First stop band of a dielectric stack of three layers

An infinite stack of period 1 has thicknesses d = 0.3, 0.5 and 0.2 and permittivities ε = 4, 9 and 2.25. Let ν be the period over the vacuum wavelength, and λ = (2πν)². At normal incidence −(p u′)′ = λ w u, with p = 1 and w = ε. Bound the edges ν₁ and ν₂ of the first gap.

Bounds are rounded outwards (lower ones down, upper ones up). Percentages come from the printed numbers, and those after “at least” are rounded down.

The edges are the two lowest antiperiodic eigenvalues λⱼ = 1/xⱼ, and by Hadamard's theorem the period's transfer matrix has (2 + tr T)/4 = Π(1 − λxⱼ). A layer with r = d/p, m = wd and φ² = λrm multiplies (u, pu′) by [[cos φ, r sin φ/φ], [−λm sin φ/φ, cos φ]]. The running product T is a power series with exact rational coefficients, shown here cut short and rounded:

through layer | r | m | T₁₁ | T₁₂ | T₂₁ | T₂₂
1 | 0.3 | 1.2 | 1 − 0.18λ + 0.0054λ² | 0.3 − 0.018λ | −1.2λ + 0.072λ² | 1 − 0.18λ + 0.0054λ²
2 | 0.5 | 4.5 | 1 − 1.905λ + 0.67984λ² | 0.8 − 0.633λ | −5.7λ + 3.9195λ² | 1 − 2.655λ + 1.0061λ²
3 | 0.2 | 0.45 | 1 − 3.09λ + 1.5669λ² | 1 − 1.203λ | −6.15λ + 5.04λ² | 1 − 3.06λ + 1.4162λ²

The full, unrounded product has
(2 + tr T)/4 ≈ 1 − 1.5375 λ + 0.74576250 λ² − 0.14398425 λ³ + 0.014860396 λ⁴ − 0.00095297918 λ⁵ + …

The xⱼ are the Green's operator's eigenvalues, all positive, and Newton's identities give its traces sₙ = Σ xⱼⁿ:
s₁ = Σr Σm/4 = 1×6.15/4 = 1.5375
s₂ ≈ 1.5375 s₁ − 0.74576250 × 2 ≈ 0.87238125
s₃ ≈ 1.5375 s₂ − 0.74576250 s₁ + 0.14398425 × 3 ≈ 0.62662908
s₄ ≈ 1.5375 s₃ − 0.74576250 s₂ + 0.14398425 s₁ − 0.014860396 × 4 ≈ 0.47478719
s₅ ≈ 1.5375 s₄ − 0.74576250 s₃ + 0.14398425 s₂ − 0.014860396 s₁ + 0.00095297918 × 5 ≈ 0.37019503

Since x₁ ≤ s₁, ν₁ ≥ 0.128 (Lyapunov, Krein). The ratio sₙ/sₙ₋₁ bounds x₁ from below, being a weighted mean of the xⱼ. Likewise the roots of (s₃ − xs₂)(s₅ − xs₄) = (s₄ − xs₃)² are Ritz values, and bound x₁ and x₂ from below. From these s₂ to s₅, x² − 1.181330x + 0.3043036 ≈ 0, so x₁ ≥ 0.80180 and x₂ ≥ 0.379. Each leaves less of s₅ for the other: x₁⁵ + x₂⁵ ≤ s₅, with x₂ ≤ x₁, gives x₁ ≤ 0.81627 and x₂ ≤ 0.523. The exact traces confirm all four. Without rounding, in terms of ν = 1/(2π√x), and ending at other traces, against a true gap of about 0.060145 (uncertified, from the roots of 2 + tr T):

last trace | ν₁ | ν₂ | share of the gap proved
1 | ≥ 0.128 | ≥ 0.181 | none
2 | [0.164, 0.212] | ≥ 0.195 | none
3 | [0.172, 0.188] | ≥ 0.199 | 18.3%
4 | [0.1747, 0.1818] | [0.205, 0.428] | 38.6%
5 | [0.1761, 0.1778] | [0.220, 0.259] | 70.2%
6 | [0.17664, 0.17681] | [0.2327, 0.2398] | 92.9%
7 | [0.176695, 0.176709] | [0.2361, 0.2373] | 98.7%
8 | [0.1767000, 0.1767012] | [0.23674, 0.23691] | 99.8%
9 | [0.1767004, 0.1767006] | [0.236830, 0.236855] | 99.97%

Nine traces take 13 ms and forbid 0.1767006 < ν < 0.236830, a band 29% as wide as its central frequency. By their upper bounds, the two edges supply at least 52% and 29% of s₁, and 85% and 14% of s₃. The travel time is Σ√(rm) ≈ 0.600 + 1.50 + 0.300, so Bragg's condition gives ν ≈ 0.208, inside the gap.